Two qubits with antisymmetric exchange, and one mode with transverse coupling

With Pauli matrices X, Y, Z and an untruncated oscillator a, in units of a's quantum,
H = Z₁ + Z₂ − 0.5(X₁Z₂ − Z₁X₂) + a†a + (X₁ − X₂)(a + a†).
Bound the ground energy E from below, by sums of squares and by constraints on the ground state's moments.

Bounds are rounded outwards (lower ones down, upper ones up). Gaps and percentages come from the printed numbers, unless stated otherwise.

H is real. A Ritz state with up to 20 quanta gives E ≤ −4.57541405, which is S ≈ 2.34 below the uncoupled level at −2.236. Dropping the square A†A with A = X₁ − X₂ + a leaves −2 + Z₁ + Z₂ + 2X₁X₂ − 0.5(X₁Z₂ − Z₁X₂), so E ≥ −5.0000, a gap of 0.18 S.

Any other squares A†A may be dropped too, if what remains acts on the qubits alone. Letting A combine a, a† and qubit operators of the same symmetry gives −4.5934, closing 96% of that gap. Further terms in A, the best pair first, with the runners-up in brackets:
X₁X₂a and X₁X₂a†: −4.57635, 99.8% closed (in their place, the pair with X₁a would reach about −4.57910 and that with X₂a −4.57910).

Pruned and rounded, such a certificate is H = R + Σ Qᵢⱼvᵢ†vⱼ, with Q positive semidefinite and given by its lower triangle:
v = (X₁, iY₁, X₂, iY₂, Z₂, iX₁Y₂, X₁Z₂, a, a†),
Q = [1.597; −0.473, 0.167; −0.679, 0.05, 1.178; 0.432, −0.151, −0.046, 0.139; −0.355, 0.163, −0.193, −0.149, 0.213; −0.379, 0.133, 0.04, −0.122, 0.131, 0.108; 0.278, −0.128, 0.151, 0.117, −0.166, −0.103, 0.131; 0.748, −0.099, −1.038, 0.091, 0.112, −0.08, −0.088, 0.935; 0.252, −0.099, 0.038, 0.091, −0.112, −0.08, 0.088, 0, 0.065].
Expanding reproduces H's terms with oscillators, here up to adjoints:
X₁a: 0.748 + 0.252 = 1
X₂a: −1.038 + 0.038 = −1
a†a: 0.935 + 0.065 = 1
iY₁a: 0.099 − 0.099 = 0
iY₂a: −0.091 + 0.091 = 0
Z₂a: 0.112 − 0.112 = 0
iX₁Y₂a: 0.08 − 0.08 = 0
X₁Z₂a: −0.088 + 0.088 = 0
What remains is R = −3.598 + 0.576X₁ + 0.054Z₁ + 0.504X₂ + 0.352Z₂ + 0.862X₁X₂ + 0.29X₁Z₂ + 0.302Y₁Y₂ + 0.5Z₁X₂ − 0.256Z₁Z₂, whose lowest eigenvalue gives E ≥ −4.67. This short version closes 78% of the first gap.

Allowing every A that is linear in the oscillator is the same as minimizing ⟨H⟩ over moments of degree 2 with all ⟨A†A⟩ ≥ 0, and gives −4.575473. An eigenstate also has ⟨[H, O]⟩ = 0, which that optimum violates. Of the most violated cases, these four gain most, with shares from unrounded bounds:
[H, Z₁Z₂a] = −i(Y₁Z₂ − Z₁Y₂) + i(Y₁a − Y₂a) − Z₁Z₂a − 2i(Y₁Z₂a² + Y₁Z₂a†a − Z₁Y₂a² − Z₁Y₂a†a) has the mean 0.0048. Imposed alone, it closes 2.5% of what is left.
[H, Y₁Y₂a] = −i(Y₁Z₂ − Z₁Y₂) − 2i(X₁Y₂a + Y₁X₂a) − Y₁Y₂a − 2i(Y₁Z₂a² + Y₁Z₂a†a − Z₁Y₂a² − Z₁Y₂a†a) has the mean 0.0046. Imposed alone, it closes 2.3% of what is left.
[H, Z₁a] = −iY₁ + Z₁X₂ − Z₁a + iY₁Z₂a − 2i(Y₁a² + Y₁a†a) has the mean 0.0015. Imposed alone, it closes under 1% of what is left.
[H, Z₂a] = iY₂ − X₁Z₂ − Z₂a − iZ₁Y₂a + 2i(Y₂a² + Y₂a†a) has the mean 0.0015. Imposed alone, it closes under 1% of what is left.
A ground state has ⟨O†[H, O]⟩ ≥ 0 as well, since O cannot lower its energy. One case limits the fourth moment:
O = a²: ⟨2(X₁a†²a − X₂a†²a) + 2a†²a²⟩ ≤ 0.

In the table O runs over the products whose commutator fits the degree, and ⟨Oᵢ†[H, Oⱼ]⟩ is a positive matrix. A row keeps the bound from a subset of its constraints if that came out higher.
constraints | moments | lower bound | gap/S | time
degree 2: squares | 51 | −4.575473 | 2.5e-5 | 10 ms
and [H, O] | 51 | −4.5754156 | 6.6e-7 | 20 ms
and O†[H, O] | 51 | −4.5754156* | 6.6e-7 | 40 ms
degree 4: squares alone | 125 | −4.575473 | 2.5e-5 | 50 ms
and O†[H, O] for O = a² | 125 | −4.575432 | 7.7e-6 | 50 ms
and [H, O] | 125 | −4.57541505 | 4.3e-7 | 70 ms
and O†[H, O] | 125 | −4.57541505* | 4.3e-7 | 0.2 s
*Proved, but the solver was too inaccurate to tell whether these constraints give more.
Squares of degree 4 alone gain nothing, as their quartic terms cannot cancel. The solver's residuals are bounded with the ground state's ‖aᵏψ‖ ≤ 2ᵏ, which follows from taking those powers for O. Maximizing ⟨H⟩ under the last row's constraints gives E ≤ −4.06 with no trial state.

With ⟨H⟩ held below the Ritz bound, the sixth row encloses these moments of the equal mixture of ground states:
moment | first row's optimum (uncertified) | proved
⟨Z₁⟩ | −0.372 | [−0.3720, −0.3719]
⟨Z₂⟩ | −0.372 | [−0.3720, −0.3719]
⟨X₁Z₂⟩ | 0.359 | [0.3595, 0.3596]
⟨Z₁X₂⟩ | −0.359 | [−0.3596, −0.3595]
⟨X₁a⟩ | −1.720 | [−1.7206, −1.7205]
⟨X₂a⟩ | 1.720 | [1.7205, 1.7206]
⟨a²⟩ | 3.441 | [3.4411, 3.4412]
⟨a†a⟩ | 3.410 | [3.4104, 3.4106]